Proving Temple's hypothesis for ¹Ag, ³B₂u and ³B₃u in H₆⁴⁺ (2 × 3 ladder, R = 3 bohr)

Two electrons move in the continuum around fixed nuclei: H(1), H(2) and H(3) are one row of a square grid of spacing R, and H(4), H(5) and H(6) lie beside them in that order, where R = 3. In atomic units Ĥ = h₁ + h₂ + 1/r₁₂, with h = −∇²/2 − 1/r_H(1) − 1/r_H(2) − 1/r_H(3) − 1/r_H(4) − 1/r_H(5) − 1/r_H(6). Energies omit the nuclear repulsion, 7·1/3 + 4·1/4.243 + 2·1/6 + 2·1/6.708 ≈ 3.908. The point group is D2h, with H(1) at (−1.50, −3.00, 0) and H(2) at (−1.50, 0, 0) and the others placed by symmetry. In each of the sectors ¹Ag (totally symmetric), ³B₂u (transforming like y) and ³B₃u (transforming like x), the levels are E₀ ≤ E₁ ≤ …, with each multiplet counted once. How much repulsion must a bound on E₁ keep for Temple's inequality to bound E₀?

Bounds are rounded outwards (lower ones and ρ down, upper ones up). Gaps and widths come from the printed numbers, and the gaps are rounded up.

For a normalized ψ of K symmetrized correlated Gaussians, λ = ⟨Ĥ⟩ is an upper bound and r = (Ĥ − λ)ψ is the residual. If λ < ρ ≤ E₁, then (Ĥ − E₀)(Ĥ − ρ) ≥ 0, which gives Temple's E₀ ≥ λ − ‖r‖²/(ρ − λ). Even with half its kinetic energy, h is certified to stay above −3.1. So with T the electrons' kinetic energy and any s > 0, Ĥ + c ≥ (T + s)/2 for c = 6.2 + s/2. Dividing the product by Ĥ + c discounts the residual's short wavelengths, and gives the weighted bound E₀ ≥ λ − μ(ρ + c)/(ρ − λ) for a certified μ ≥ 2⟨r|(T + s)⁻¹|r⟩. Both norms are rounded up far enough to cover the rounding of λ.

The states of h below −0.683 are counted by the eigenvalues above 1 of its Birman–Schwinger kernel. Expanding that in 1710 Sturmians, with a bound on the rest, shows that eigenvalue number 34 is at most 0.992, so there are only 33: 9×ag + 5×b₃u + 5×b₂u + 3×b₁g + 4×b₁u + 3×b₃g + 3×b₂g + au. Gaussian orbitals |i⟩ approximate those. Bounds on their residuals prove h ≥ Σ eᵢ|i⟩⟨i| − 0.683(1 − P), where P projects on all 33. These are the main ones used below, with their radius about the centre of charge, their mean inverse distance from each kind of centre (which shows where they sit) and their e:

orbital | √⟨r²⟩ | ⟨1/r_H(1)⟩ | ⟨1/r_H(2)⟩ | e
1ag | 2.05 | 0.31 | 0.64 | −2.1035
1b₃u | 2.36 | 0.31 | 0.68 | −1.8527
1b₂u | 3.15 | 0.42 | 0.33 | −1.8457
2ag | 3.27 | 0.42 | 0.39 | −1.7011
1b₁g | 3.4 | 0.44 | 0.31 | −1.6014
2b₃u | 3.5 | 0.44 | 0.40 | −1.4823
2b₂u | 3.4 | 0.33 | 0.36 | −1.2192
5ag | 5.0 | 0.27 | 0.26 | −0.9677
5b₃u | 5.8 | 0.22 | 0.23 | −0.7868
5b₂u | 5.8 | 0.22 | 0.22 | −0.7737

Without repulsion a configuration has its bare energy, the sum of its e. A state with an electron outside P is only known to lie above −2.1035 − 0.683 = −2.7865, a ceiling on every bound from these orbitals. Bazley's projection restores part of the repulsion: by Cauchy–Schwarz, 1/r₁₂ is at least the operator that is (Q r₁₂ Q)⁻¹ on a set Q of configurations and 0 elsewhere, so that replacement lowers every level. A bound is set either by an eigenvalue of the matrix inside Q or by something left outside. Q starts from the lowest two configurations. Each later step adds the lowest one outside if that holds the bound down, and otherwise the one that gains most at that step. The first few give a certificate: with their bare energies D on a diagonal and a rounded matrix M ≥ Q r₁₂ Q, completing squares in D + M⁻¹ − x leaves as many negative ones as there are eigenvalues below x. That is done with the exact M⁻¹ and shown rounded, without terms under 0.0005, and rounding M and x can leave it a little below the table's row for the same configurations. The conclusions use each table's last row, and not these short certificates. Each table also shows how far below λ the two bounds on E₀ fall with that ρ, rounded up.

¹Ag has 9·10/2 (ag⊗ag) + 5·6/2 (b₃u⊗b₃u) + 5·6/2 (b₂u⊗b₂u) + 3·4/2 (b₁g⊗b₁g) + 4·5/2 (b₁u⊗b₁u) + 3·4/2 (b₃g⊗b₃g) + 3·4/2 (b₂g⊗b₂g) + 1·2/2 (au⊗au) = 104 configurations. With K = 128 (66 s), λ = −3.798884, ‖r‖² = 0.0282, s = 1, c = 6.7 and μ = 4.40×10⁻⁵.

added to Q | its bare energy | ρ set by | ρ | ρ − λ | Temple gap | weighted gap
nothing |  | 1ag 2ag | −3.805 | −0.006116 | no bound | no bound
(1ag)² | −2.1035 − 2.1035 = −4.2070 | 1ag 2ag | −3.805 | −0.006116 | no bound | no bound
1ag 2ag | −2.1035 − 1.7011 = −3.8046 | (1b₃u)² | −3.706 | 0.092884 | 0.304 | 0.001419
(1b₃u)² | −1.8527 − 1.8527 = −3.7054 | (1b₂u)² | −3.692 | 0.106884 | 0.264 | 0.001239
(1b₂u)² | −1.8457 − 1.8457 = −3.6914 | Q's matrix | −3.525 | 0.273884 | 0.103 | 0.000511
(2ag)² | −1.7011 − 1.7011 = −3.4022 | Q's matrix | −3.522 | 0.276884 | 0.102 | 0.000506
1ag 5ag | −2.1035 − 0.9677 = −3.0712 | Q's matrix | −3.519 | 0.279884 | 0.101 | 0.000501
all 104 |  | Q's matrix | −3.511 | 0.287884 | 0.0980 | 0.000488

In this order it takes two configurations to lift ρ above λ. For the first three, with x = −3.499:

rows of M | rows of M⁻¹, to four decimals | diagonal of D + M⁻¹ − x
2.66  −0.63  −0.61 | 0.4140  0.0775  0.0862 | −0.2940
−0.63  3.49  −0.11 | 0.0775  0.3014  0.0265 | −0.0042
−0.61  −0.11  3.03 | 0.0862  0.0265  0.3483 | 0.1419

The quadratic form is about −0.294(v₁ − 0.264v₂ − 0.293v₃)² + 0.167(v₃ + 0.294v₂)² + 0.0017v₂². Outside Q nothing is below (1b₂u)² at −3.6914, so E₁ ≥ −3.6914.

³B₂u has 9·5 (ag⊗b₂u) + 5·3 (b₃u⊗b₁g) + 4·3 (b₁u⊗b₃g) + 3·1 (b₂g⊗au) = 75 configurations. With K = 128 (65 s), λ = −3.679149, ‖r‖² = 0.0255, s = 1, c = 6.7 and μ = 3.01×10⁻⁵.

added to Q | its bare energy | ρ set by | ρ | ρ − λ | Temple gap | weighted gap
nothing |  | 1b₂u 2ag | −3.547 | 0.132149 | 0.193 | 0.000719
1ag 1b₂u | −2.1035 − 1.8457 = −3.9492 | 1b₂u 2ag | −3.547 | 0.132149 | 0.193 | 0.000719
1b₂u 2ag | −1.8457 − 1.7011 = −3.5468 | 1b₃u 1b₁g | −3.455 | 0.224149 | 0.114 | 0.000436
1b₃u 1b₁g | −1.8527 − 1.6014 = −3.4541 | Q's matrix | −3.345 | 0.334149 | 0.0764 | 0.000303
2ag 2b₂u | −1.7011 − 1.2192 = −2.9203 | Q's matrix | −3.335 | 0.344149 | 0.0741 | 0.000295
1b₂u 5ag | −1.8457 − 0.9677 = −2.8134 | Q's matrix | −3.335 | 0.344149 | 0.0741 | 0.000295
2ag 5b₂u | −1.7011 − 0.7737 = −2.4748 | Q's matrix | −3.334 | 0.345149 | 0.0739 | 0.000294
all 75 |  | Q's matrix | −3.332 | 0.347149 | 0.0735 | 0.000293

Dropping the repulsion already gives ρ > λ. For the first three, with x = −3.346:

rows of M | rows of M⁻¹, to four decimals | diagonal of D + M⁻¹ − x
3.99  −0.99  −0.43 | 0.2659  0.0496  0.0274 | −0.3373
−0.99  5.36  −0.09 | 0.0496  0.1959  0.0090 | −0.0049
−0.43  −0.09  4.33 | 0.0274  0.0090  0.2339 | 0.1258

The quadratic form is about −0.337(v₁ − 0.147v₂ − 0.081v₃)² + 0.128(v₃ + 0.102v₂)² + 0.0010v₂². Outside Q nothing is below 1ag 2b₂u at −3.3227, so E₁ ≥ −3.346, against the table's −3.345.

³B₃u has 9·5 (ag⊗b₃u) + 5·3 (b₂u⊗b₁g) + 4·3 (b₁u⊗b₂g) + 3·1 (b₃g⊗au) = 75 configurations. With K = 128 (66 s), λ = −3.646312, ‖r‖² = 0.0248, s = 1, c = 6.7 and μ = 2.50×10⁻⁵.

added to Q | its bare energy | ρ set by | ρ | ρ − λ | Temple gap | weighted gap
nothing |  | 1ag 2b₃u | −3.586 | 0.060312 | 0.412 | 0.001291
1ag 1b₃u | −2.1035 − 1.8527 = −3.9562 | 1ag 2b₃u | −3.586 | 0.060312 | 0.412 | 0.001291
1ag 2b₃u | −2.1035 − 1.4823 = −3.5858 | 1b₃u 2ag | −3.554 | 0.092312 | 0.269 | 0.000853
1b₃u 2ag | −1.8527 − 1.7011 = −3.5538 | 1b₂u 1b₁g | −3.448 | 0.198312 | 0.126 | 0.000410
1b₂u 1b₁g | −1.8457 − 1.6014 = −3.4471 | Q's matrix | −3.336 | 0.310312 | 0.0800 | 0.000272
1ag 5b₃u | −2.1035 − 0.7868 = −2.8903 | Q's matrix | −3.334 | 0.312312 | 0.0795 | 0.000270
2ag 2b₃u | −1.7011 − 1.4823 = −3.1834 | Q's matrix | −3.333 | 0.313312 | 0.0792 | 0.000269
all 75 |  | Q's matrix | −3.328 | 0.318312 | 0.0780 | 0.000265

Dropping the repulsion already gives ρ > λ. For the first three, with x = −3.328:

rows of M | rows of M⁻¹, to four decimals | diagonal of D + M⁻¹ − x
3.48  −0.39  0.35 | 0.2929  0.0276  −0.0239 | −0.3353
−0.39  3.79  −0.40 | 0.0276  0.2694  0.0257 | 0.0116
0.35  −0.40  3.82 | −0.0239  0.0257  0.2667 | 0.0409

The quadratic form is about −0.335(v₁ − 0.082v₂ + 0.071v₃)² + 0.0426(v₃ + 0.557v₂)² + 0.0007v₂². Outside Q nothing is below 1b₂u 1b₁g at −3.4471, so E₁ ≥ −3.4471.

Below, E₀ is enclosed by λ and the smallest gap. Separate Ritz calculations bound E₁ from above. The width of E₀'s enclosure is given relative to the ionization energy (the ion's ground energy, from a separate trial function, less this level's upper bound: −2.102 + 3.798 = 1.696 for ¹Ag, −2.102 + 3.679 = 1.577 for ³B₂u, −2.102 + 3.646 = 1.544 for ³B₃u).

sector | leading configurations of E₀ → E₁ (uncertified) | E₀ | width | E₁ | E₁ − E₀
¹Ag | (1ag)² (86%) → 1ag 2ag (52%) | [−3.799372, −3.798884] | 0.029% | [−3.511, −3.497] | [0.287, 0.303]
³B₂u | 1ag 1b₂u (96%) → 1b₂u 2ag (94%) | [−3.679442, −3.679149] | 0.019% | [−3.332, −3.322] | [0.347, 0.358]
³B₃u | 1ag 1b₃u (97%) → 1ag 2b₃u (57%) | [−3.646577, −3.646312] | 0.017% | [−3.328, −3.316] | [0.318, 0.331]

The lowest triplet is ³B₂u, as the same methods give ³B₃u ≥ −3.646577, ³Ag ≥ −3.5219, ³B₁g ≥ −3.4330 and at least −3.2081 in every other sector.